Band minimum with Raman-type spin–orbit coupling, in an oblique lattice with plane group p1

A spin-½ particle in the infinite plane has H = p² + p₁σy + 0.2 σz + V, where p₁ and p₂ are the components of −i∇ along ∇x and across it (on the side of ∇y), and

V = −0.6 C₁ − 0.6 C₂ + 0.5 C₃
C₁ = cos x
C₂ = cos y
C₃ = sin(x − y)

The coordinates are the phases bᵢ·r of the cell's reciprocal basis, so ∇² = ∂x² + 0.5∂x∂y + 2∂y², with energies in units of ħ²b₁²/2m. Reciprocal vectors G = (h, j) have integer entries, and |G|² = h² + 0.5hj + 2j². Bound its least energy E₁ over all Bloch vectors. Γ is the point k = 0.

Bounds are rounded outwards (lower ones down, upper ones up), and squared distances are rounded up. Percentages come from the printed numbers.

Term by term V ≥ −(0.6×1 + 0.6×1 + 0.5×1) = −1.7, and subdividing the cell proves V ≥ v = −1.48. First bound E₀, the least energy of p² + V, whose eigenfunction is positive and so fully symmetric.

function | t = p² | mean square
f₁ = 1 | 0 | 1
f₂ = cos x | 1 | 1/2
f₃ = cos y | 2 | 1/2
f₄ = sin y | 2 | 1/2
f₅ = cos(x − y) | 2.5 | 1/2
f₆ = sin(x − y) | 2.5 | 1/2
f₇ = cos(x + y) | 3.5 | 1/2
f₈ = cos 2x | 4 | 1/2
f₉ = sin(2x − y) | 5 | 1/2

C₁f₁ = f₂
C₂f₁ = f₃
C₃f₁ = f₆
Vf₁ = −0.6 f₂ − 0.6 f₃ + 0.5 f₆
C₁f₂ = (1/2) f₁ + (1/2) f₈
C₂f₂ = (1/2) f₅ + (1/2) f₇
C₃f₂ = −(1/2) f₄ + (1/2) f₉
Vf₂ = −0.3 f₁ − 0.25 f₄ − 0.3 f₅ − 0.3 f₇ − 0.3 f₈ + 0.25 f₉

Orthogonal to f₁ and f₂, p² + V ≥ t + v ≥ 1 − 1.48 = −0.48. So E = −0.481 is a lower bound if the Schur complement of p² + V − E on f₁ and f₂ is nonnegative. Each other function lowers that by at most the product of its couplings over t + v − E, which leaves [[a, b], [b, c]], with
a = 0.481 − 0.18/1.001 − 0.125/1.501 ≥ 0.2179
c = 0.7405 − 0.03125/1.001 − 0.045/1.501 − 0.045/2.501 − 0.045/3.001 − 0.03125/4.001 ≥ 0.6385
b = −0.3
As a > 0 and ac ≥ b², E₀ ≥ −0.481. From above, f₁ + u f₂ has energy (−0.6 u + 0.5 u²)/(1 + 0.5 u²), and u = 0.52 gives E₀ ≤ −0.155. More functions give −0.2994 ≤ E₀ ≤ −0.2993.

Without V the least energy is min [p² − √(p² + 0.04)] = −0.29, so E₁ ≥ −1.770. Multiplying the minimizing spinor plane wave by that eigenfunction gives E₁ ≤ E₀ − 0.29 ≤ −0.589. Completing squares, H = (p₁ + 0.5σy)² + p₂² − 0.25 + 0.2σz + V. A gauge field, even a matrix one, can't bring the kinetic energy below that of the spinor's modulus, so this diamagnetic inequality gives E₁ ≥ E₀ − 0.25 − 0.2 ≥ −0.750. Or give a share s of p² to the spin terms and the rest to V, and add the two parts' least energies. These rows include the best of s = 0.1, 0.2, …, 0.9:

s | spin part ≥ | lattice part ≥ | E₁ ≥
0.4 | −0.641 | −0.453 | −1.094
0.6 | −0.441 | −0.592 | −1.033
0.8 | −0.345 | −0.819 | −1.164

The zone is a polygon with corners (19/31, −14/31), (12/31, 14/31), (12/31, −17/31), (−12/31, 17/31), (−12/31, −14/31) and (−19/31, 14/31). Keep 78 spinor waves, and use H ≥ p² − |p| − 1.68 on the rest, with |p| ≥ |G| − max |k|, in a Schur complement at energy 0.7, to get a lower matrix. Cut the domain into cells, and let μ be the lower matrix's least eigenvalue at k, which is at most the lowest band there. For any point c, μ − |k − c|² is concave in k, so its least value at the corners bounds the whole cell. With rounded entries, eight triangles give E₁ ≥ −0.853:

corners | μ there | c | squared distance to c | least difference
(0, 0), (−12/31, −14/31), (−19/31, 14/31) | −0.629, −0.456, −0.456 | (−0.47, 0) | 0.221, 0.397, 0.397 | −0.853
(0, 0), (−12/31, 17/31), (−19/31, 14/31) | −0.629, −0.456, −0.456 | (−0.19, 0.19) | 0.091, 0.261, 0.261 | −0.720
(7/62, 3/62), (−12/31, 17/31), (0, 0) | −0.632, −0.456, −0.629 | (−0.11, 0.21) | 0.084, 0.259, 0.089 | −0.718
(7/62, 3/62), (12/31, 14/31), (−12/31, 17/31) | −0.632, −0.456, −0.456 | (0, 0.26) | 0.091, 0.261, 0.261 | −0.723
(19/31, −14/31), (−12/31, −14/31), (0, 0) | −0.456, −0.456, −0.629 | (0.07, −0.27) | 0.312, 0.317, 0.142 | −0.773
(19/31, −14/31), (7/62, 3/62), (0, 0) | −0.456, −0.632, −0.629 | (0.24, −0.15) | 0.265, 0.083, 0.085 | −0.721
(19/31, −14/31), (12/31, −17/31), (−12/31, −14/31) | −0.456, −0.456, −0.456 | (0.11, −0.45) | 0.253, 0.083, 0.248 | −0.709
(19/31, −14/31), (12/31, 14/31), (7/62, 3/62) | −0.456, −0.456, −0.632 | (0.5, 0) | 0.396, 0.396, 0.146 | −0.852

Ritz's value at (−1/2, 0), found by the bisection below, gives E₁ ≤ −0.667760. The slack is the distance to the best upper bound, as a share of E₀ − E₁ ≈ 0.368. Now bisect the worst cell repeatedly, each half keeping its parent's bound if that is better. Here the corner values and distances aren't rounded.

method | E₁ ≥ | slack | time
diamagnetic | −0.750 | 22% | –
sharing, s = 0.6 | −1.033 | 99% | –
four triangles | −1.101 | 118% | 33 ms
eight triangles | −0.852 | 50% | 87 ms
30 triangles | −0.689 | 5.8% | 0.4 s
120 triangles | −0.667781 | 0.0057% | 1.6 s

So −0.667781 ≤ E₁ ≤ −0.667760. At Γ the band is at least −0.629, so the minimum isn't there. The spin terms gain between 1.27 and 1.28 times what they do without V. At other couplings:

spin–orbit terms times | E₀ − E₁ | without V | a near-best k
0.5 | [0.224, 0.225] | 0.200 | (0, 0)
1 | [0.368, 0.369] | 0.290 | (−0.50, 0)
1.5 | [0.614, 0.616] | 0.580 | (−0.31, 0)